Raising a lower bound with T1 and T2 operators, a few at a time: 4 electrons in 5 orbitals of [H₂B···H···CN]⁺ with H1 1.17 Å from B and 2.35 Å from C

The reacting complex [H₂B···H···CN]⁺, with H1 1.17 Å from B and 2.35 Å from C, in a straight line. Bond lengths in Å: C–N 1.14. We keep 4 electrons in 5 localized RHF/cc-pVDZ orbitals, and freeze the other 16. Filled in the mean field: 1 = σ(B–H1–C), 2 = π(C–N). Empty: 3 = σ*(H1–B), 4 = π*(C–N), 5 = sp(C).

Let a_p and b_p remove an up and a down electron from orbital p, and E_pq = a_p†a_q + b_p†b_q. Then H = Σ h_pq E_pq + ½ Σ (pq|rs) (E_pq E_rs − δ_qr E_ps) is defined by these rounded integrals, with h_pq = h_qp and (pq|rs) = (qp|rs) = (rs|pq). Any others are set to zero. That can drop small repulsion integrals. With that and the rounding, this H is only a model of the active space. Energies are in millihartree.
h11 = −1797, h22 = −1799, h33 = −853, h44 = −1409, h55 = −1588, h13 = −105, h15 = −60, h24 = −45, h35 = −74
(11|11) = 537, (11|22) = 209, (11|33) = 505, (11|44) = 222, (11|55) = 348, (22|22) = 558, (22|33) = 154, (22|44) = 544, (22|55) = 421, (33|33) = 551, (33|44) = 162, (33|55) = 268, (44|44) = 559, (44|55) = 448, (55|55) = 583
(12|12) = 3, (13|13) = 106, (14|14) = 6, (15|15) = 94, (24|24) = 161, (25|25) = 15, (35|35) = 21, (45|45) = 26
(11|13) = 54, (11|15) = −92, (11|24) = 41, (11|35) = −48, (22|13) = 26, (22|15) = 78, (22|24) = −34, (22|35) = −2, (33|13) = 10, (33|15) = −112, (33|24) = 25, (33|35) = −35, (44|13) = 28, (44|15) = 86, (44|24) = −26, (44|35) = −2, (55|13) = 53, (55|15) = 100, (55|24) = 94, (55|35) = −16
(12|14) = 3, (12|25) = 4, (12|45) = 8, (13|15) = −11, (13|24) = 7, (13|35) = −41, (14|25) = 7, (14|45) = 9, (15|24) = 32, (15|35) = 21, (24|35) = −3, (25|45) = 11

E₀ is the lowest energy of this finite-basis H for N↑ = 2 up and N↓ = 2 down electrons. Write u_p = a_p†a_p and d_p = b_p†b_p for the occupations. ⟨H⟩ is linear in the moments, the expectation values of normal-ordered products, which make up the reduced density matrices (RDMs). As H is real, we can take the state to be real, so that a product and its adjoint have the same moment. We also average every state over exchanging up and down, so that ⟨d1⟩ = ⟨u1⟩ and so on. Minimizing ⟨H⟩ over all values of the moments that meet a chosen set of necessary conditions is a semidefinite program, and gives a lower bound (the variational 2-RDM method, or bootstrap).

The N-representability conditions that we impose are:
- Sum rules: ⟨(N↑ − 2)X⟩ = ⟨(N↓ − 2)X⟩ = 0, where X is 1, a_p†a_q or b_p†b_q.
- The square O†O has ⟨O†O⟩ ≥ 0 for every real combination O of the operators in a chosen basis, so that their moment matrix ⟨A†B⟩ is positive semidefinite. It has a block for each way of changing N↑ and N↓, up to exchanging them: a†a (with b†b and 1), a†b, aa, ba, a†a†, a†b†, a and a†. Complete blocks give the P (pair), Q (hole pair) and G (particle–hole) conditions.

For a cubic operator O, the three-body terms cancel in the anticommutator {O†, O} = O†O + OO†, which we take as its square. So ⟨{O†, O}⟩ ≥ 0 is one more condition on the same moments (Erdahl). Cubic operators in the basis get blocks of their own, with entries ⟨{A†, B}⟩. The blocks are a†aa (with b†ba) and b†aa, which if complete give the T2 condition, and aaa and baa, which give T1.

This H is small enough to diagonalize, so we do that first. To make a trial state, we take the main kets of the exact lowest state, and optimize and round their amplitudes. This trial state, which we don't normalize, gives an upper bound. In its kets, pq creates the singlet pair a_p†b_q† + a_q†b_p†, and pp creates a_p†b_p†.
ψ = 1000|11 22⟩ − 184|11 44⟩ − 78|22 55⟩ − 60|22 33⟩ + 26|15 22⟩ − 15|15 24⟩ + 14|12 45⟩ + 14|44 55⟩ − 12|11 55⟩ + 11|33 44⟩ + 7|24 55⟩ − 6|13 24⟩ − 2|15 44⟩ − 2|22 35⟩ − 2|22 44⟩ − 2|24 33⟩
Its energy is U ≈ −5313.489, and its correlation energy, counted from its first ket, is 46. The orbitals hold 1.98, 1.93, 0.01, 0.07 and 0.02 electrons, each rounded separately. By the gap we mean U minus the lower bound, and by a gain or loss a rise or fall of the lower bound. We also use E₀ to judge our progress and decide when to stop.

We start with every linear and quadratic operator in the basis. The bound is then −5314.918.

At each step we look for single operators or small groups that would rule out the current minimizer, and shortlist them, mainly by cheap estimates that use ψ. We try each candidate by solving again, and keep the one that raises the bound most per operator. Those that we show or work through are picked afterwards: the winner, and a sample that favours large gains and violations. Choices are made before rounding, and ties or very near ties are broken arbitrarily. Gains, losses and computed bounds follow from the rounded gaps, so a very small gain or loss shows as zero. Moments, matrix entries, weights and other diagnostics are each rounded from unrounded values, so they can disagree in the last digits, or show as zero when small. Numbers are computed in floating point unless they are called proved. Proved bounds are rounded outwards, and the windows between them come from the printed numbers, as do percentages. By the minimizer we mean the optimal moments, taken near their analytic centre if they aren't unique.

The dual solution is a certificate: it writes ⟨H⟩ as the bound plus nonnegative terms, such as weighted squares. A term's slack is its value in ψ, so the slacks add up to the gap and show where the bound, or ψ, falls short. In a tight certificate, an operator's square can therefore have a large weight only if the operator nearly annihilates ψ. A certificate's split into squares isn't unique, so squares that we quote in different places can come from different splits.

Step 1. The gap is 1.429. We try 12 candidates, and show 5.
Slack in each block or other part of the certificate, leaving out any that rounds to zero: a†a 0.92, a†b 0.08, aa 0.11, ba 0.19, a†b† 0.13.
The off-diagonal moments that lower the minimizer's energy most, relative to ψ, are ⟨a1†b2†b4a5⟩ = −0.035 (−0.028 in ψ; coefficient 128 in ⟨H⟩, counting every term with this moment), ⟨d1a1†a5⟩ = 0.0272 (0.0252 in ψ; coefficient −368 in ⟨H⟩), ⟨a1†b1†b5a5⟩ = −0.081 (−0.077 in ψ; coefficient 188 in ⟨H⟩) and ⟨a1†b1†b3a3⟩ = −0.0623 (−0.0592 in ψ; coefficient 212 in ⟨H⟩).
Gains from some candidates: b1†b4a2 → 0.002; b1†a4a2 and b4†a5a4 → 0.065; b1a5a1 and b3a5a3 → 0.097; b3a5a1 → 0.017; b2a4a2 → 0.002.
A larger group can help where its members can't. So when progress is slow, we may also add many of a block's operators at once, and repeatedly drop those that the certificate needs least. Of the groups along the way that are small enough for one step (never over 14) and keep over 15% of the gain that the pruning starts with, we take the one that gains most per operator. Blocks that are hardly violated or lack fewer than four operators are left out. A dash means that the operators added gain too little to be worth pruning, or that pruning left no such group. In block a†aa the pruning starts from only 64 of the missing operators.
block | lowest eigenvalue if complete | missing operators | gain from all | group left by pruning | its gain | per operator
a†aa | −0.0036 | 175 | 1.392 | u1a5, a2†a4a1, a4†a5a2, u5a1, a5†a4a2, d1a1, b1†b5a1, d1a5, b2†b4a1, b2†b1a4, b4†b5a2, b4†b5a4, d5a1, d5a5 | 0.284 | 0.020
b†aa | −0.0022 | 50 | 1.138 | b1†a2a1, b1†a4a2, b1†a5a3, b1†a5a4, b2†a4a3, b3†a3a2, b4†a5a2, b5†a2a1, b5†a3a1, b5†a4a1, b5†a5a1, b5†a4a2, b5†a5a2, b5†a5a3 | 0.739 | 0.053
baa | −0.0022 | 50 | 0.986 | b1a3a1, b5a3a1, b5a5a3 | 0.225 | 0.075
We keep b1a3a1, b5a3a1 and b5a5a3.

Step 2. The gap is 1.204. We try 25 candidates, and show 7.
Gains from some candidates: b3†b5a3 → 0.004; b1†a5a1, b1†a4a2 and b4†a5a4 → 0.110; b2†a5a4 and b5†a4a2 → 0.084; b4a2a1 → 0.025; b1a5a1 and b3a5a3 → 0.081; b2a4a2 → 0.004; b1a5a3 → 0.028.
We again add many operators at once and prune them. In block a†aa the pruning starts from only 64 of the missing operators.
block | lowest eigenvalue if complete | missing operators | gain from all | group left by pruning | its gain | per operator
a†aa | −0.0035 | 175 | 1.167 | u4a1, a4†a5a2, a5†a4a2, b1†b2a2, d4a1, b4†b5a2, b5†b4a2 | 0.257 | 0.037
b†aa | −0.0020 | 50 | 1.004 | b1†a2a1, b1†a4a1, b1†a5a2, b2†a4a2, b4†a4a2, b4†a5a2, b5†a2a1, b5†a4a1, b5†a4a2, b5†a5a2 | 0.669 | 0.067
baa | −0.0018 | 47 | 0.761 | b1a5a1, b1a4a2, b2a5a2, b3a5a3, b4a5a4 | 0.359 | 0.072
We keep b1a5a1, b1a4a2, b2a5a2, b3a5a3 and b4a5a4.

In tables, O combines the new operators, and perhaps some already in the basis, so that its square has a negative average at the minimizer.

Step 3, showing only what we keep:
step | gap | add | O | ⟨{O†, O}⟩ | in ψ | gain
3 | 0.845 | b4a2a1 | b1a5a1 + 0.9 b4a2a1 + 0.06 b3a5a3 | −0.0014 | 0.00024 | 0.038

Step 4. The gap is 0.807. We try 26 candidates, and show 6.
Slack by part: a†a 0.46, a†b 0.03, aa 0.08, ba 0.10, a†b† 0.03, baa 0.11.
Gains from some candidates: b1†a5a1 and b2†a4a1 → 0.056; b2†a5a1 → 0.003; b2†a5a4 and b5†a4a2 → 0.053; b3a5a1 → 0.011; b2a3a2 and b4a4a3 → 0.025; b1a5a3 → 0.022.
We again add many operators at once and prune them. In block a†aa the pruning starts from only 64 of the missing operators.
block | lowest eigenvalue if complete | missing operators | gain from all | group left by pruning | its gain | per operator
a†aa | −0.0050 | 175 | 0.770 | u1a5, a2†a4a1, b1†b5a1, d1a5, b2†b1a4 | 0.077 | 0.015
b†aa | −0.0032 | 50 | 0.617 | b1†a2a1, b1†a4a1, b1†a5a2, b5†a2a1, b5†a4a1, b5†a5a2 | 0.216 | 0.036
baa | −0.0031 | 41 | 0.364 | b3a3a1, b2a4a1, b4a4a1, b5a5a1 | 0.119 | 0.030
We keep b1†a2a1, b1†a4a1, b1†a5a2, b5†a2a1, b5†a4a1 and b5†a5a2.

Step 5, showing only what we keep:
step | gap | add | O | ⟨{O†, O}⟩ | in ψ | gain
5 | 0.591 | b1†a5a4 | b1†a4a1 + 0.5 b1†a2a1 + 0.2 b1†a5a2 − 0.04 b1†a5a4 | −0.00045 | 0.00030 | 0.081

If a square averages to −v at the minimizer, forcing it up to zero should raise the bound by about kv²/2, where k is its stiffness. A new operator often gains more than that, since it allows other squares too. One extra solve gives the stiffness of every square: 1/k = gᵀ(∇²Φ)⁻¹g, where g is the gradient of that average with respect to the independent moments, and Φ = −μ Σ log det is the interior-point solver's barrier, summed over the blocks and scalar inequalities, at the central path's point with μ = gap/200.

Step 6. The gap is 0.510. We try 30 candidates, and show 7.
Slack by part: a†a 0.26, a†b 0.02, aa 0.02, ba 0.06, a†b† 0.02, b†aa 0.06, baa 0.07.
add | lowest eigenvector of the enlarged matrix | eigenvalue −v | eigenvector's square in ψ | k | kv²/2 | gain
b1†a3a2 | b1†a4a1 + 0.2 b1†a5a2 + 0.1 b1†a2a1 + 0.07 b1†a3a2 + … | −0.00018 | 0.00012 | 1600000 | 0.026 | 0.039
b2†a4a2 | 0.7 b2†a4a2 − 0.7 b1†a4a1 + 0.2 b1†a2a1 − 0.2 b1†a5a2 + … | −0.0011 | 0.00009 | 19000 | 0.011 | 0.012
b3†a2a1 | b1†a4a1 − 0.2 b1†a2a1 + 0.2 b1†a5a2 − 0.01 b3†a2a1 + … | −0.00010 | 0.00011 | 4700000 | 0.024 | 0.026
b3†a4a1 | 0.9 b1†a2a1 − 0.3 b1†a4a1 + 0.1 b5†a5a2 + 0.04 b3†a4a1 + … | −0.000053 | 0.000031 | 4000000 | 0.006 | 0.010
b2a2a1 | 0.5 b1a5a1 − 0.5 b4a2a1 − 0.5 b1a4a2 − 0.008 b2a2a1 + … | −0.000062 | 0.000044 | 6600000 | 0.013 | 0.018
b2a4a1 | 0.7 b1a4a2 + 0.6 b2a4a1 + 0.3 b2a5a2 − 0.2 b4a2a1 + … | −0.00079 | 0.00011 | 22000 | 0.007 | 0.032
b4a4a3 | 0.8 b4a2a1 − 0.5 b1a3a1 + 0.2 b1a4a2 + 0.007 b4a4a3 + … | −0.000044 | 0.000079 | 3100000 | 0.003 | 0.008
We keep b1†a3a2, which takes two electrons from π(C–N) and σ*(H1–B) and puts one into σ(B–H1–C).

Step 7. The gap is 0.471. We try 30 candidates.
Terms with most slack, taking at most one from each block: the square of a2†a4 + b2†b4 + 0.21 a1†a5 + 0.28 + … with weight 250 has 0.19.
As a check, we then solve for each operator not yet in block baa, with these gains: b1a2a1 → 0.000; b2a2a1 → 0.018; b3a2a1 → 0.000; b5a2a1 → 0.000; b2a3a1 → 0.000; b3a3a1 → 0.002; b4a3a1 → 0.000; b1a4a1 → 0.000; b2a4a1 → 0.024; b3a4a1 → 0.000; b4a4a1 → 0.016; b5a4a1 → 0.000; b2a5a1 → 0.000; b3a5a1 → 0.001; b4a5a1 → 0.000; b5a5a1 → 0.004; b1a3a2 → 0.000; b2a3a2 → 0.011; b3a3a2 → 0.000; b4a3a2 → 0.001; b5a3a2 → 0.000; b2a4a2 → 0.000; b3a4a2 → 0.001; b4a4a2 → 0.000; b5a4a2 → 0.025; b1a5a2 → 0.000; b3a5a2 → 0.000; b4a5a2 → 0.004; b5a5a2 → 0.000; b1a4a3 → 0.000; b2a4a3 → 0.002; b3a4a3 → 0.000; b4a4a3 → 0.010; b5a4a3 → 0.000; b1a5a3 → 0.014; b2a5a3 → 0.000; b4a5a3 → 0.000; b1a5a4 → 0.000; b2a5a4 → 0.016; b3a5a4 → 0.000; b5a5a4 → 0.000.
The best of these is also the best of our candidates. We keep b5a4a2, which takes three electrons from π(C–N), π*(C–N) and sp(C). Since b5a4a2 takes an electron from the nearly empty sp(C), and its adjoint puts an electron into the nearly full π(C–N), both nearly annihilate ψ, and its square averages to only 0.0004 there. The new certificate has b5a4a2 in the square of b1a4a2 − 0.63 b1a5a1 + 0.3 b2a5a2 + 0.18 b5a4a2 + …, with weight 278, and its cross terms with b5a4a2 supply −101 of the coefficient −240 of ⟨a1†a5⟩ in ⟨H⟩.

Step 8. The gap is 0.446. We try 30 candidates, and show 7.
(a) The minimizer has ⟨a1†b2†b1a2⟩ = 0.0002 (0.0008 in ψ; coefficient 6 in ⟨H⟩) and ⟨u4⟩ = 0.0345 (0.0339 in ψ). For A = b1a4a2, B = b2a4a1 and C = b2a5a2,
⟨{A†, A}⟩ = 1 − ⟨u1⟩ − ⟨u2⟩ − ⟨u4⟩ + ⟨u1d2⟩ + ⟨u1d4⟩ + ⟨u2u4⟩ = 0.00050
⟨{A†, B}⟩ = ⟨a1†b2†b1a2⟩ = 0.00020, ⟨{B†, B}⟩ = 1 − ⟨u1⟩ − ⟨u2⟩ − ⟨u4⟩ + ⟨u1u4⟩ + ⟨u1d2⟩ + ⟨u2d4⟩ = 0.0021
⟨{A†, C}⟩ = ⟨a1†b4†b5a2⟩ = −0.0042, ⟨{B†, C}⟩ = ⟨a1†a4†a5a2⟩ = −0.0082, ⟨{C†, C}⟩ = 1 − 2⟨u2⟩ − ⟨u5⟩ + ⟨u2u5⟩ + ⟨u2d2⟩ + ⟨u2d5⟩ = 0.040
So O = A + 0.8B + 0.3C has ⟨{O†, O}⟩ = −0.00069, against 0.00064 in ψ.
Adding b2a4a1 would give the enlarged matrix the lowest eigenvalue −0.00067, whose eigenvector's square has stiffness 24000, which suggests a gain of 0.005. It gains 0.024.
(b) The minimizer has ⟨a1†b2†b1a4⟩ = 0 (0.0004 in ψ; coefficient 12 in ⟨H⟩) and ⟨u4d4⟩ = 0.0330 (0.0326 in ψ). For A = b4†a4a2, B = b1†a4a1, C = b1†a5a2 and D = b1†a5a4,
⟨{A†, A}⟩ = ⟨u4⟩ + ⟨u2u4⟩ − ⟨u2d4⟩ − ⟨u4d4⟩ = 0.00054
⟨{A†, B}⟩ = −⟨a1†b2†b1a4⟩ = 0, ⟨{B†, B}⟩ = ⟨u1⟩ + ⟨u1u4⟩ − ⟨u1d1⟩ − ⟨u1d4⟩ = 0.00287
⟨{A†, C}⟩ = −⟨a1†b4†b5a4⟩ = −0.00001, ⟨{B†, C}⟩ = ⟨a1†a4†a5a2⟩ = −0.00820, ⟨{C†, C}⟩ = ⟨u1⟩ − ⟨u1d2⟩ − ⟨u1d5⟩ + ⟨u2u5⟩ = 0.0379
⟨{A†, D}⟩ = ⟨a1†b2†b5a4⟩ = −0.0169, ⟨{B†, D}⟩ = ⟨d1a1†a5⟩ − ⟨u4a1†a5⟩ = 0.0267, ⟨{C†, D}⟩ = −⟨d1a2†a4⟩ + ⟨u5a2†a4⟩ = −0.001, ⟨{D†, D}⟩ = ⟨u1⟩ − ⟨u1d4⟩ − ⟨u1d5⟩ + ⟨u4u5⟩ = 0.95
So O = A − 0.9B − 0.2C + 0.04D has ⟨{O†, O}⟩ = −0.00031, against 0.00053 in ψ.
Adding b4†a4a2 would give eigenvalue −0.00050 and stiffness 130000, so we expect 0.016. It gains 0.021.
Gains from other candidates: b1†a5a1, b2†a5a2 and b4†a5a4 → 0.028; b2†a4a2 → 0.013; b4†a5a1 → 0.008; b1a5a3 → 0.012; b2a5a4 → 0.023.
We keep b2a4a1, which takes three electrons from σ(B–H1–C), π(C–N) and π*(C–N). Since b2a4a1 takes an electron from the nearly empty π*(C–N), and its adjoint puts an electron into the nearly full σ(B–H1–C), both nearly annihilate ψ, and its square averages to only 0.0017 there. The new certificate has b2a4a1 in the square of b4a2a1 + 0.57 b1a5a1 − 0.48 b2a4a1 − 0.07 b5a4a2 + …, with weight 104, and its cross terms with b2a4a1 supply 7.3 of the coefficient 16 of ⟨a1†b2†b5a2⟩ in ⟨H⟩.

Step 9. The gap is 0.422. We try 30 candidates, and show 7.
Gains from some candidates: b2†a4a2 → 0.011; b3†a2a1 → 0.007; b3†a3a2 → 0.016; b4†a4a2 → 0.011; b5†a5a4 → 0.008; b4a3a2 → 0.002; b2a5a4 → 0.011.
We again add many operators at once and prune them. In block a†aa the pruning starts from only 64 of the missing operators.
block | lowest eigenvalue if complete | missing operators | gain from all | group left by pruning | its gain | per operator
a†aa | −0.0011 | 175 | 0.385 | a1†a4a2, u4a1, b2†b1a2, d4a1, b4†b1a4, b4†b2a5, b5†b4a2, b5†b2a4 | 0.035 | 0.0044
b†aa | −0.00085 | 42 | 0.233 | b2†a4a2, b4†a4a2, b4†a5a2, b5†a4a2 | 0.068 | 0.017
baa | −0.00047 | 39 | 0.137 | b2a2a1, b3a3a1, b5a5a1, b2a3a2, b2a4a2, b4a4a2, b5a5a2, b4a4a3, b1a5a3, b2a5a4, b5a5a4 | 0.097 | 0.0088
We keep b2†a4a2, b4†a4a2, b4†a5a2 and b5†a4a2.

Step 10. The gap is 0.354. We try 32 candidates, and show 11.
(a) The minimizer has ⟨u5⟩ = 0.0086 (0.0081 in ψ) and ⟨u4⟩ = 0.0344 (0.0339 in ψ). For A = b2a5a4, B = b5a4a2, C = b1a5a1 and D = b3a5a3,
⟨{A†, A}⟩ = 1 − ⟨u2⟩ − ⟨u4⟩ − ⟨u5⟩ + ⟨u2d4⟩ + ⟨u2d5⟩ + ⟨u4u5⟩ = 0.00040
⟨{A†, B}⟩ = −⟨a2†b5†b2a5⟩ = 0.00053, ⟨{B†, B}⟩ = 1 − ⟨u2⟩ − ⟨u4⟩ − ⟨u5⟩ + ⟨u2u4⟩ + ⟨u2d5⟩ + ⟨u4d5⟩ = 0.00053
⟨{A†, C}⟩ = ⟨a1†b1†b4a2⟩ = −0.00023, ⟨{B†, C}⟩ = 0, ⟨{C†, C}⟩ = 1 − 2⟨u1⟩ − ⟨u5⟩ + ⟨u1u5⟩ + ⟨u1d1⟩ + ⟨u1d5⟩ = 0.00372
⟨{A†, D}⟩ = ⟨a2†b4†b3a3⟩ = 0, ⟨{B†, D}⟩ = 0, ⟨{C†, D}⟩ = ⟨a1†b1†b3a3⟩ = −0.0595, ⟨{D†, D}⟩ = 1 − 2⟨u3⟩ − ⟨u5⟩ + ⟨u3u5⟩ + ⟨u3d3⟩ + ⟨u3d5⟩ = 0.99
So O = A − 0.8B + 0.7C + 0.04D has ⟨{O†, O}⟩ = −0.00036, against 0.00012 in ψ.
Adding b2a5a4 would give eigenvalue −0.00025 and stiffness 180000, so we expect 0.006. It gains 0.020.
(b) The minimizer has ⟨u1d5⟩ = 0.00210 (0.00180 in ψ) and ⟨u4d4⟩ = 0.0330 (0.0326 in ψ). For A = b1†a5a1 and B = b4†a5a4,
⟨{A†, A}⟩ = ⟨u1⟩ + ⟨u1u5⟩ − ⟨u1d1⟩ − ⟨u1d5⟩ = 0.00030
⟨{A†, B}⟩ = −⟨a1†b4†b1a4⟩ = 0.00045, ⟨{B†, B}⟩ = ⟨u4⟩ + ⟨u4u5⟩ − ⟨u4d4⟩ − ⟨u4d5⟩ = 0.00035
So O = A − 0.9B has ⟨{O†, O}⟩ = −0.00023, against 0.00017 in ψ.
Adding b1†a5a1 and b4†a5a4 would give eigenvalue −0.00026 and stiffness 400000, so we expect 0.014. They gain 0.021, and separately they gain 0.001 and 0.007.
(c) The minimizer has ⟨u2u3⟩ = 0.00319 (0.00348 in ψ). For A = b3†a3a2 and B = b2†a4a2,
⟨{A†, A}⟩ = ⟨u3⟩ + ⟨u2u3⟩ − ⟨u2d3⟩ − ⟨u3d3⟩ = −0.00007
⟨{A†, B}⟩ = −⟨a2†b3†b4a3⟩ = 0.00008, ⟨{B†, B}⟩ = ⟨u2⟩ + ⟨u2u4⟩ − ⟨u2d2⟩ − ⟨u2d4⟩ = 0.001
So O = A − 0.1B has ⟨{O†, O}⟩ = −0.000076, against 0.000076 in ψ.
Adding b3†a3a2 would give eigenvalue −0.00016 and stiffness 410000, so we expect 0.005. It gains 0.033.
Gains from other candidates: b2†a2a1 → 0.004; b2†a5a1 → 0.003; b2†a5a4 → 0.002; b3†a4a2 → 0.006; b3†a4a3 → 0.003; b4†a5a4 → 0.007; b5†a5a4 → 0.022; b2a2a1 → 0.003.
We keep b3†a3a2, which takes two electrons from π(C–N) and σ*(H1–B) and puts one into σ*(H1–B).

Step 11. The gap is 0.321. We try 31 candidates, and show 11.
Slack by part: a†a 0.208, a†b 0.006, aa 0.016, ba 0.026, a†b† 0.012, b†aa 0.025, baa 0.028.
Terms with most slack: the square of a2†a4 + b2†b4 + 0.19 a4†a2 − 0.37 + … with weight 269 has 0.18.
(a) The minimizer has ⟨d1a1†a5⟩ = 0.0259 (0.0252 in ψ; coefficient −368 in ⟨H⟩). For A = b1a3a1, B = b1a5a3 and C = b5a5a3,
⟨{A†, A}⟩ = 1 − 2⟨u1⟩ − ⟨u3⟩ + ⟨u1u3⟩ + ⟨u1d1⟩ + ⟨u1d3⟩ = 0.006305
⟨{A†, B}⟩ = ⟨a1†a5⟩ − ⟨d1a1†a5⟩ − ⟨u3a1†a5⟩ = −0.002496, ⟨{B†, B}⟩ = 1 − ⟨u1⟩ − ⟨u3⟩ − ⟨u5⟩ + ⟨u1d3⟩ + ⟨u1d5⟩ + ⟨u3u5⟩ = 0.00198
⟨{A†, C}⟩ = −⟨a1†b1†b5a5⟩ = 0.07801, ⟨{B†, C}⟩ = −⟨a1†a5⟩ + ⟨d3a1†a5⟩ + ⟨d5a1†a5⟩ = −0.02583, ⟨{C†, C}⟩ = 1 − ⟨u3⟩ − 2⟨u5⟩ + ⟨u3u5⟩ + ⟨u3d5⟩ + ⟨u5d5⟩ = 0.9857
So O = A + 0.3B − 0.07C has ⟨{O†, O}⟩ = −0.000021, against 0.000024 in ψ.
Adding b1a5a3 would give eigenvalue −0.000057 and stiffness 1000000, so we expect 0.002. It gains 0.018.
(b) The minimizer has ⟨u5⟩ = 0.0086 (0.0081 in ψ) and ⟨u4⟩ = 0.0343 (0.0339 in ψ). For A = b2a5a4, B = b5a4a2 and C = b1a4a2,
⟨{A†, A}⟩ = 1 − ⟨u2⟩ − ⟨u4⟩ − ⟨u5⟩ + ⟨u2d4⟩ + ⟨u2d5⟩ + ⟨u4u5⟩ = 0.00046
⟨{A†, B}⟩ = −⟨a2†b5†b2a5⟩ = 0.00056, ⟨{B†, B}⟩ = 1 − ⟨u2⟩ − ⟨u4⟩ − ⟨u5⟩ + ⟨u2u4⟩ + ⟨u2d5⟩ + ⟨u4d5⟩ = 0.00049
⟨{A†, C}⟩ = −⟨a1†b2†b5a2⟩ = 0.00014, ⟨{B†, C}⟩ = −⟨a1†a5⟩ + ⟨d2a1†a5⟩ + ⟨d4a1†a5⟩ = −0.00004, ⟨{C†, C}⟩ = 1 − ⟨u1⟩ − ⟨u2⟩ − ⟨u4⟩ + ⟨u1d2⟩ + ⟨u1d4⟩ + ⟨u2u4⟩ = 0.0004
So O = A − 0.9B − 0.3C has ⟨{O†, O}⟩ = −0.00022, against 0.00011 in ψ.
Adding b2a5a4 would give eigenvalue −0.00024 and stiffness 170000, so we expect 0.005. It gains 0.018.
Gains from other candidates: b1†a4a3 → 0.003; b2†a2a1 → 0.007; b2†a4a1, b4†a4a3 and b4†a5a4 → 0.004; b2†a5a1, b4†a5a1 and b5†a5a4 → 0.019; b2†a5a2 and b4†a4a1 → 0.015; b2†a5a4 → 0.003; b5†a5a1 → 0.013; b5†a5a4 → 0.006; b3a5a1 → 0.002.
We keep b1a5a3, which takes three electrons from σ(B–H1–C), σ*(H1–B) and sp(C).

Step 12. The gap is 0.303. We try 30 candidates, and show 7.
(a) The minimizer has ⟨u2d5⟩ = 0.00721 (0.00690 in ψ) and ⟨a4†b4†b5a5⟩ = 0.0029 (0.0023 in ψ; coefficient 52 in ⟨H⟩). For A = b5†a4a2, B = b4†a4a1 and C = b4†a5a2,
⟨{A†, A}⟩ = ⟨u5⟩ + ⟨u2u4⟩ − ⟨u2d5⟩ − ⟨u4d5⟩ = 0.000207
⟨{A†, B}⟩ = −⟨a1†b5†b4a2⟩ = 0.00040, ⟨{B†, B}⟩ = ⟨u4⟩ + ⟨u1u4⟩ − ⟨u1d4⟩ − ⟨u4d4⟩ = 0.00200
⟨{A†, C}⟩ = −⟨a4†b4†b5a5⟩ = −0.00287, ⟨{B†, C}⟩ = ⟨a1†a4†a5a2⟩ = −0.00796, ⟨{C†, C}⟩ = ⟨u4⟩ + ⟨u2u5⟩ − ⟨u2d4⟩ − ⟨u4d5⟩ = 0.0397
So O = A + 0.4B + 0.15C has ⟨{O†, O}⟩ = −0.000076, against 0.000055 in ψ.
Adding b4†a4a1 would give eigenvalue −0.000064 and stiffness 2300000, so we expect 0.005. It gains 0.009.
(b) The minimizer has ⟨u5⟩ = 0.0086 (0.0081 in ψ) and ⟨u4⟩ = 0.0343 (0.0339 in ψ). For A = b2a5a4, B = b5a4a2, C = b2a5a2 and D = b4a5a4,
⟨{A†, A}⟩ = 1 − ⟨u2⟩ − ⟨u4⟩ − ⟨u5⟩ + ⟨u2d4⟩ + ⟨u2d5⟩ + ⟨u4u5⟩ = 0.00045
⟨{A†, B}⟩ = −⟨a2†b5†b2a5⟩ = 0.000532, ⟨{B†, B}⟩ = 1 − ⟨u2⟩ − ⟨u4⟩ − ⟨u5⟩ + ⟨u2u4⟩ + ⟨u2d5⟩ + ⟨u4d5⟩ = 0.00049
⟨{A†, C}⟩ = −⟨a2†a4⟩ + ⟨d2a2†a4⟩ + ⟨u5a2†a4⟩ = −0.00117, ⟨{B†, C}⟩ = ⟨a2†b5†b4a5⟩ = −0.00037, ⟨{C†, C}⟩ = 1 − 2⟨u2⟩ − ⟨u5⟩ + ⟨u2u5⟩ + ⟨u2d2⟩ + ⟨u2d5⟩ = 0.0398
⟨{A†, D}⟩ = −⟨a2†a4⟩ + ⟨d4a2†a4⟩ + ⟨d5a2†a4⟩ = 0.0001, ⟨{B†, D}⟩ = −⟨a2†b5†b4a5⟩ = 0.0004, ⟨{C†, D}⟩ = ⟨a2†b2†b4a4⟩ = −0.178, ⟨{D†, D}⟩ = 1 − 2⟨u4⟩ − ⟨u5⟩ + ⟨u4u5⟩ + ⟨u4d4⟩ + ⟨u4d5⟩ = 0.96
So O = A − 0.8B + 0.14C + 0.03D has ⟨{O†, O}⟩ = −0.00020, against 0.00012 in ψ.
Adding b2a5a4 would give eigenvalue −0.00023 and stiffness 170000, so we expect 0.004. It gains 0.014.
Gains from other candidates: b1†a4a3 → 0.003; b3†a5a2 → 0.001; b5†a5a1 → 0.011; b5†a5a4 → 0.007; b4a5a2 → 0.002.
We keep b2a5a4, which takes three electrons from π(C–N), π*(C–N) and sp(C).

Step 13. The gap is 0.289. We try 31 candidates, and show 7.
(a) The minimizer has ⟨u2d5⟩ = 0.00725 (0.00690 in ψ) and ⟨a4†b4†b5a5⟩ = 0.0029 (0.0023 in ψ; coefficient 52 in ⟨H⟩). For A = b5†a4a2, B = b5†a5a1 and C = b4†a5a2,
⟨{A†, A}⟩ = ⟨u5⟩ + ⟨u2u4⟩ − ⟨u2d5⟩ − ⟨u4d5⟩ = 0.00021
⟨{A†, B}⟩ = ⟨a1†a5†a4a2⟩ = −0.000176, ⟨{B†, B}⟩ = ⟨u5⟩ + ⟨u1u5⟩ − ⟨u1d5⟩ − ⟨u5d5⟩ = 0.00037
⟨{A†, C}⟩ = −⟨a4†b4†b5a5⟩ = −0.00291, ⟨{B†, C}⟩ = −⟨a1†b4†b5a2⟩ = 0.00356, ⟨{C†, C}⟩ = ⟨u4⟩ + ⟨u2u5⟩ − ⟨u2d4⟩ − ⟨u4d5⟩ = 0.0397
So O = A − 0.8B + 0.14C has ⟨{O†, O}⟩ = −0.00011, against 0.000029 in ψ.
Adding b5†a5a1 would give eigenvalue −0.000064 and stiffness 2400000, so we expect 0.005. It gains 0.010.
(b) The minimizer has ⟨u2d5⟩ = 0.00725 (0.00690 in ψ) and ⟨a4†b4†b5a5⟩ = 0.0029 (0.0023 in ψ; coefficient 52 in ⟨H⟩). For A = b5†a4a2, B = b4†a4a1 and C = b4†a5a2,
⟨{A†, A}⟩ = ⟨u5⟩ + ⟨u2u4⟩ − ⟨u2d5⟩ − ⟨u4d5⟩ = 0.000213
⟨{A†, B}⟩ = −⟨a1†b5†b4a2⟩ = 0.000414, ⟨{B†, B}⟩ = ⟨u4⟩ + ⟨u1u4⟩ − ⟨u1d4⟩ − ⟨u4d4⟩ = 0.00193
⟨{A†, C}⟩ = −⟨a4†b4†b5a5⟩ = −0.00291, ⟨{B†, C}⟩ = ⟨a1†a4†a5a2⟩ = −0.00781, ⟨{C†, C}⟩ = ⟨u4⟩ + ⟨u2u5⟩ − ⟨u2d4⟩ − ⟨u4d5⟩ = 0.0397
So O = A + 0.4B + 0.14C has ⟨{O†, O}⟩ = −0.000058, against 0.000046 in ψ.
Adding b4†a4a1 would give eigenvalue −0.000055 and stiffness 2500000, so we expect 0.004. It gains 0.009.
Gains from other candidates: b4†a5a1 → 0.010; b5†a5a4 → 0.007; b2a2a1 → 0.003; b2a3a2 → 0.008; b4a3a2 and b2a4a3 → 0.002.
We keep b5†a5a1, which takes two electrons from σ(B–H1–C) and sp(C) and puts one into sp(C).

Step 14. The gap is 0.279. We try 30 candidates, and show 7.
add | eigenvector | −v | in ψ | k | kv²/2 | gain
b2†a5a1 | 0.7 b5†a5a2 + 0.6 b1†a2a1 − 0.2 b2†a5a1 + 0.2 b5†a4a1 + … | −0.00020 | 0.00022 | 71000 | 0.001 | 0.004
b3†a2a1 | 0.9 b1†a4a1 − 0.2 b2†a4a2 − 0.2 b5†a5a2 − 0.004 b3†a2a1 + … | −0.000015 | 0.000013 | 24000000 | 0.003 | 0.003
b3†a4a1 | 0.5 b1†a2a1 + 0.5 b5†a5a2 + 0.5 b3†a3a2 + 0.05 b3†a4a1 + … | −0.000026 | 0.000025 | 3100000 | 0.001 | 0.002
b3†a4a3 | 0.6 b3†a4a3 − 0.5 b3†a3a2 − 0.4 b2†a4a2 − 0.3 b4†a4a2 + … | −0.000027 | 0.0000086 | 450000 | <0.001 | 0.001
b4†a3a2 | b5†a4a2 − 0.3 b5†a5a1 + 0.09 b4†a5a2 + 0.012 b4†a3a2 | −0.0000049 | 0.000016 | 60000000 | 0.001 | 0.002
b5†a3a2 | 0.9 b5†a5a2 + 0.4 b1†a2a1 + 0.3 b1†a4a1 − 0.04 b5†a3a2 + … | −0.0000078 | 0.000023 | 9300000 | <0.001 | 0.001
b2a3a2 | 0.7 b4a2a1 − 0.5 b1a3a1 + 0.3 b2a5a2 + 0.05 b2a3a2 + … | −0.000073 | 0.000025 | 2100000 | 0.006 | 0.014
We keep b2a3a2, which takes three electrons from π(C–N) and σ*(H1–B).

Step 15. The gap is 0.265. We try 31 candidates.
As a check, we then solve for each operator not yet in block b†aa, with these gains: b1†a3a1 → 0.000; b1†a5a1 → 0.001; b1†a4a2 → 0.001; b1†a4a3 → 0.004; b1†a5a3 → 0.000; b2†a2a1 → 0.001; b2†a3a1 → 0.000; b2†a4a1 → 0.000; b2†a5a1 → 0.002; b2†a3a2 → 0.000; b2†a5a2 → 0.002; b2†a4a3 → 0.002; b2†a5a3 → 0.002; b2†a5a4 → 0.001; b3†a2a1 → 0.004; b3†a3a1 → 0.000; b3†a4a1 → 0.002; b3†a5a1 → 0.000; b3†a4a2 → 0.003; b3†a5a2 → 0.002; b3†a4a3 → 0.001; b3†a5a3 → 0.000; b3†a5a4 → 0.001; b4†a2a1 → 0.003; b4†a3a1 → 0.002; b4†a4a1 → 0.003; b4†a5a1 → 0.005; b4†a3a2 → 0.001; b4†a4a3 → 0.000; b4†a5a3 → 0.000; b4†a5a4 → 0.001; b5†a3a1 → 0.000; b5†a3a2 → 0.002; b5†a4a3 → 0.001; b5†a5a3 → 0.000; b5†a5a4 → 0.008.
The best of these is also the best of our candidates. We keep b5†a5a4, which takes two electrons from π*(C–N) and sp(C) and puts one into sp(C). The new certificate has b5†a5a4 in the square of b1†a4a1 − 0.69 b5†a5a2 + 0.52 b4†a4a2 + 0.34 b5†a5a4 + …, with weight 188, and its cross terms with b5†a5a4 supply 129 of the coefficient 188 of ⟨a1†b5†b1a5⟩ in ⟨H⟩.

Step 16. The gap is 0.257. We try 40 candidates, and show 9.
add | eigenvector | −v | in ψ | k | kv²/2 | gain
b1†a3a1, b1†a5a1, b4†a5a4 | 0.7 b1†a5a1 − 0.6 b4†a5a4 − 0.2 b5†a4a2 + 0.1 b1†a3a1 + … | −0.000062 | 0.000058 | 880000 | 0.002 | 0.003
b1†a5a1, b2†a5a4, b4†a5a4 | 0.7 b4†a5a4 − 0.7 b1†a5a1 − 0.2 b5†a5a1 + 0.1 b4†a5a2 + … | −0.000068 | 0.000076 | 1100000 | 0.003 | 0.004
b2†a5a1 | 0.7 b5†a5a2 + 0.6 b1†a2a1 − 0.2 b3†a3a2 − 0.2 b2†a5a1 + … | −0.000090 | 0.00012 | 140000 | 0.001 | 0.002
b2†a5a1, b2†a5a3, b4†a5a1 | 0.7 b5†a5a2 + 0.5 b4†a5a1 + 0.5 b1†a2a1 + 0.2 b5†a4a1 + … | −0.00016 | 0.00013 | 110000 | 0.001 | 0.008
b3†a2a1 | 0.9 b1†a4a1 − 0.2 b2†a4a2 + 0.2 b1†a5a2 − 0.005 b3†a2a1 + … | −0.000017 | 0.000014 | 25000000 | 0.004 | 0.005
b3†a5a2 | 0.6 b3†a3a2 − 0.5 b1†a2a1 − 0.4 b1†a4a1 − 0.05 b3†a5a2 + … | −0.000014 | 0.000017 | 4900000 | <0.001 | 0.002
b3†a4a3 | 0.6 b3†a4a3 + 0.5 b3†a3a2 − 0.4 b1†a2a1 − 0.3 b2†a4a2 + … | −0.000036 | 0.000010 | 840000 | 0.001 | 0.004
b5†a4a3 | 0.8 b5†a5a2 − 0.4 b4†a4a2 − 0.3 b5†a5a4 + 0.05 b5†a4a3 + … | −0.000015 | 0.000021 | 6000000 | 0.001 | 0.002
b4a4a3 | 0.8 b1a3a1 + 0.4 b4a2a1 − 0.4 b1a5a1 − 0.013 b4a4a3 + … | −0.000013 | 0.000019 | 9800000 | 0.001 | 0.002
We keep b3†a2a1, which takes two electrons from σ(B–H1–C) and π(C–N) and puts one into σ*(H1–B).

Step 17. The gap is 0.252. We try 42 candidates, and show 4.
Gains from some candidates: b2†a5a1 → 0.002; b3†a4a1 and b3†a4a3 → 0.009; b3†a4a3 → 0.003; b4a4a3 → 0.003.
We again add many operators at once and prune them. In block a†aa the pruning starts from only 64 of the missing operators.
block | lowest eigenvalue if complete | missing operators | gain from all | group left by pruning | its gain | per operator
a†aa | −0.00042 | 175 | 0.215 | – | – | –
b†aa | −0.00025 | 34 | 0.074 | b1†a4a3, b2†a5a3, b3†a4a1, b3†a5a2, b5†a3a2, b5†a4a3 | 0.020 | 0.0033
baa | −0.00015 | 36 | 0.024 | b3a3a1, b4a4a1, b5a5a1, b1a3a2, b2a4a2, b1a5a2, b1a4a3, b3a4a3, b4a4a3, b5a4a3, b4a5a3, b1a5a4, b5a5a4 | 0.010 | 0.0008
We keep b3†a4a1 and b3†a4a3.

Step 18. The gap is 0.243. We try 44 candidates, and show 7.
add | eigenvector | −v | in ψ | k | kv²/2 | gain
b1†a3a1, b1†a5a1, b4†a5a4 | 0.7 b1†a5a1 − 0.6 b4†a5a4 − 0.3 b5†a5a1 + 0.1 b1†a3a1 + … | −0.000054 | 0.000049 | 870000 | 0.001 | 0.002
b1†a5a1 | 0.9 b5†a4a2 − 0.4 b5†a5a1 + 0.1 b1†a5a1 + 0.1 b4†a5a2 | −0.0000037 | 0.0000090 | 50000000 | <0.001 | 0.001
b2†a5a1 | 0.7 b1†a2a1 + 0.6 b5†a5a2 − 0.2 b5†a5a4 − 0.1 b2†a5a1 + … | −0.000065 | 0.000091 | 210000 | <0.001 | 0.001
b2†a5a1, b4†a5a1 | 0.6 b1†a2a1 + 0.6 b5†a5a2 + 0.4 b4†a5a1 + 0.2 b5†a4a1 + … | −0.00011 | 0.00012 | 150000 | 0.001 | 0.004
b5†a4a3 | 0.8 b3†a4a3 − 0.4 b5†a5a2 + 0.4 b5†a5a4 − 0.07 b5†a4a3 + … | −0.000033 | 0.000025 | 3500000 | 0.002 | 0.004
b3a4a2, b2a4a3 | 0.7 b2a5a4 + 0.5 b4a2a1 + 0.3 b2a4a1 − 0.3 b5a4a2 + … | −0.000044 | 0.000031 | 240000 | <0.001 | 0.002
b4a4a3 | 0.8 b1a3a1 − 0.4 b1a5a1 + 0.3 b4a2a1 − 0.014 b4a4a3 + … | −0.000014 | 0.000023 | 9200000 | 0.001 | 0.002
We keep b5†a4a3, which takes two electrons from σ*(H1–B) and π*(C–N) and puts one into sp(C).

Step 19. The gap is 0.239. We try 44 candidates, and show 6.
Terms with most slack: the square of a2†a4 + b2†b4 + 0.38 a1†a5 − 0.46 + … with weight 185 has 0.14.
Gains from some candidates: b2†a5a1 → 0.002; b2†a5a1 and b4†a5a1 → 0.005; b4†a4a1 → 0.003; b4†a4a1 and b4†a3a2 → 0.007; b3a4a2 → 0.001; b4a4a3 → 0.003.
We again add many operators at once and prune them. In block a†aa the pruning starts from only 64 of the missing operators.
block | lowest eigenvalue if complete | missing operators | gain from all | group left by pruning | its gain | per operator
a†aa | −0.00034 | 175 | 0.202 | – | – | –
b†aa | −0.00020 | 31 | 0.061 | b1†a3a1, b1†a5a1, b1†a4a3, b2†a2a1, b2†a5a2, b2†a5a3, b2†a5a4, b3†a5a2, b4†a4a1, b4†a3a2, b4†a4a3, b4†a5a4, b5†a3a2 | 0.035 | 0.0027
baa | −0.00012 | 36 | 0.026 | b4a5a2, b4a4a3 | 0.004 | 0.0020
We keep b4†a4a1 and b4†a3a2.

Step 20. The gap is 0.232. We try 36 candidates, and show 8.
add | eigenvector | −v | in ψ | k | kv²/2 | gain
b1†a5a1 | 0.9 b5†a4a2 + 0.4 b4†a4a1 + 0.2 b1†a5a1 + 0.1 b5†a5a1 + … | −0.000018 | 0.000024 | 11000000 | 0.002 | 0.004
b1†a5a1, b2†a5a4 | 0.7 b5†a4a2 + 0.6 b4†a4a1 + 0.4 b1†a5a1 + 0.2 b4†a5a2 + … | −0.000035 | 0.000023 | 2700000 | 0.002 | 0.004
b2†a5a1 | 0.7 b1†a2a1 + 0.6 b5†a5a2 − 0.2 b5†a5a4 − 0.1 b2†a5a1 + … | −0.000051 | 0.000074 | 190000 | <0.001 | 0.000
b2†a5a1, b4†a5a1 | 0.6 b4†a5a1 + 0.5 b1†a2a1 + 0.5 b5†a5a2 + 0.2 b5†a4a1 + … | −0.00010 | 0.00012 | 78000 | <0.001 | 0.003
b3†a4a2 | 0.9 b5†a4a2 − 0.3 b5†a5a1 + 0.2 b3†a4a2 + 0.1 b4†a5a2 + … | −0.0000079 | 0.000025 | 12000000 | <0.001 | 0.001
b4†a2a1 | 0.9 b5†a4a2 + 0.2 b4†a4a1 − 0.1 b5†a5a1 + 0.003 b4†a2a1 + … | −0.000010 | 0.000018 | 56000000 | 0.003 | 0.003
b3a4a2 | 0.7 b4a2a1 + 0.5 b2a5a4 + 0.3 b2a5a2 − 0.2 b3a4a2 + … | −0.000022 | 0.000036 | 610000 | <0.001 | 0.000
b4a5a2 | 0.6 b2a4a1 − 0.4 b2a5a4 + 0.4 b4a5a2 − 0.4 b1a4a2 + … | −0.000027 | 0.000012 | 1500000 | 0.001 | 0.001
We keep b1†a5a1, which takes two electrons from σ(B–H1–C) and sp(C) and puts one into σ(B–H1–C).

At step 13 we also tried adding many operators at once and pruning them, but got no better small group. With 36 operators added, the bound is −5313.717 and the gap is 0.228. We stop here, after trying one more step and undoing it, because its best candidate, b1†a4a2, b1†a4a3, b1†a5a3, b2†a2a1, b2†a4a1, b2†a5a3, b2†a5a4, b3†a5a2, b4†a4a3, b4†a5a4, b5†a3a1 and b5†a3a2, found by adding many operators at once and pruning them, would gain 0.031, which is only 0.0026 per operator.

To judge what completing one block would gain, we can add up kv²/2 over the negative eigenvectors that it would have at the last minimizer:
block | lowest eigenvalue | Σ kv²/2 | gain
a†aa | −0.00031 | 0.10 | 0.191
b†aa | −0.00015 | 0.013 | 0.050
aaa | 0 | 0 | 0.000
baa | −0.00015 | 0.004 | 0.018
Completing every cubic block would leave a gap of 0.037.

A cheaper search takes the candidate with the highest score per operator at each step, without trying the others. Let −v be the lowest eigenvalue that the candidate's block would have at the minimizer, and s the average in ψ of that eigenvector's square. From the same start, each score picks up to 15 operators, and stops sooner if it finds no candidate that fits. These are its picks, and the gap after each:
By the violation v: b1†a5a3, b2†a4a3, b3†a5a1 and b4†a3a2 → 1.326; b2a4a2 and b5a5a4 → 1.160; b5a2a1 and b2a5a1 → 1.044; b1a5a4 → 1.031; b1a4a1 and b1a5a2 → 0.982; b1a2a1 → 0.972; b4†a4a1, b4†a5a2 and b5†a5a1 → 0.940.
By the relative violation v/(v + s): b3†a4a3 → 1.427; b3†a3a2 → 1.427; b3†a4a1 → 1.416; b1†a3a2 → 1.409; b1†a4a2 → 1.397; b4†a5a4 → 1.335; b1†a5a1 → 1.323; b2†a5a2 → 1.318; b2†a2a1 → 1.290; b3†a5a3 → 1.290; b5†a5a1 → 1.279; b2a4a2 → 1.272; b5a5a4 → 1.205; b4a4a2 → 1.184; b2†a4a1 → 1.026.
By their product v²/(v + s): b1†a4a2 and b4†a5a4 → 1.364; b1†a5a1 and b2†a2a1 → 1.324; b5†a5a1 → 1.305; b2†a4a1 → 1.237; b2a4a2 and b5a5a4 → 1.116; b2†a5a2 → 1.081; b2†a5a4, b4†a4a1 and b4†a5a2 → 0.985; b5†a4a2 → 0.910; b4†a2a1 → 0.883; b3†a3a1 → 0.881.
By the estimate kv²/2, capped at gap × v/(v + s): b1†a4a2 and b4†a5a4 → 1.364; b2a4a2 and b5a5a4 → 1.296; a1†a4a2 and b5†b4a4 → 1.213; b4a4a2 → 1.169; b2†a2a1, b2†a4a1, b2†a5a2 and b5†a5a1 → 1.092; b4†a4a1, b4†a5a2 and b5†a4a2 → 0.975; b4†a2a1 → 0.949.
The search above, which also added many operators at once and pruned them, left 0.591 after 15 operators.

The sum-of-squares certificate for the conditions that we chose, rounded to rational numbers and verified in exact arithmetic, proves E₀ ≥ −5313.718. These are some of its main squares:
weight | operator | slack
390 | b4a4 + 0.19 b2a2 + 0.17 b5a5 + 0.06 b4a2 + … | 0.002
200 | a2†a4 + 0.78 b2†b4 + 0.37 b1†b5 − 0.47 + … | 0.123
840 | b1a3a1 − 0.17 b5a3a1 + 0.15 b1a5a3 − 0.07 b5a5a3 + … | 0.007
266 | b1†a4a1 − 0.39 b3†a3a2 − 0.31 b5†a5a2 − 0.27 b1†a2a1 + … | 0.006
222 | b4a2a1 + 0.61 b2a5a4 + 0.28 b2a5a2 − 0.16 b5a4a2 + … | 0.012
200 | b1a5a1 + 0.4 b2a4a1 + 0.13 b5a4a2 + 0.09 b1a4a2 + … | 0.004
To see why b4a4 and b2a2 go together, note that b4a4|11 44⟩ = b2a2|11 22⟩. These kets have amplitudes −184 and 1000 in ψ, so they cancel in b4a4 + 0.18 b2a2. Its square averages to 0.00003 in ψ, against 0.033 for b4a4 alone.
Note that (b1a3a1)†|22 55⟩ = −(b5a5a3)†|11 22⟩. These kets have amplitudes −78 and 1000 in ψ, so they cancel in the adjoint of b1a3a1 − 0.078 b5a5a3. Its square averages to 0.00010 in ψ, against 0.0061 for b1a3a1 alone.

With the trial state, we have proved −5313.718 ≤ E₀ ≤ −5313.489, a window of 0.229, or 0.50% of ψ's correlation energy. Our earlier diagonalization gave E₀ ≈ −5313.515, so the lower bound is off by 0.203 and the upper by 0.026.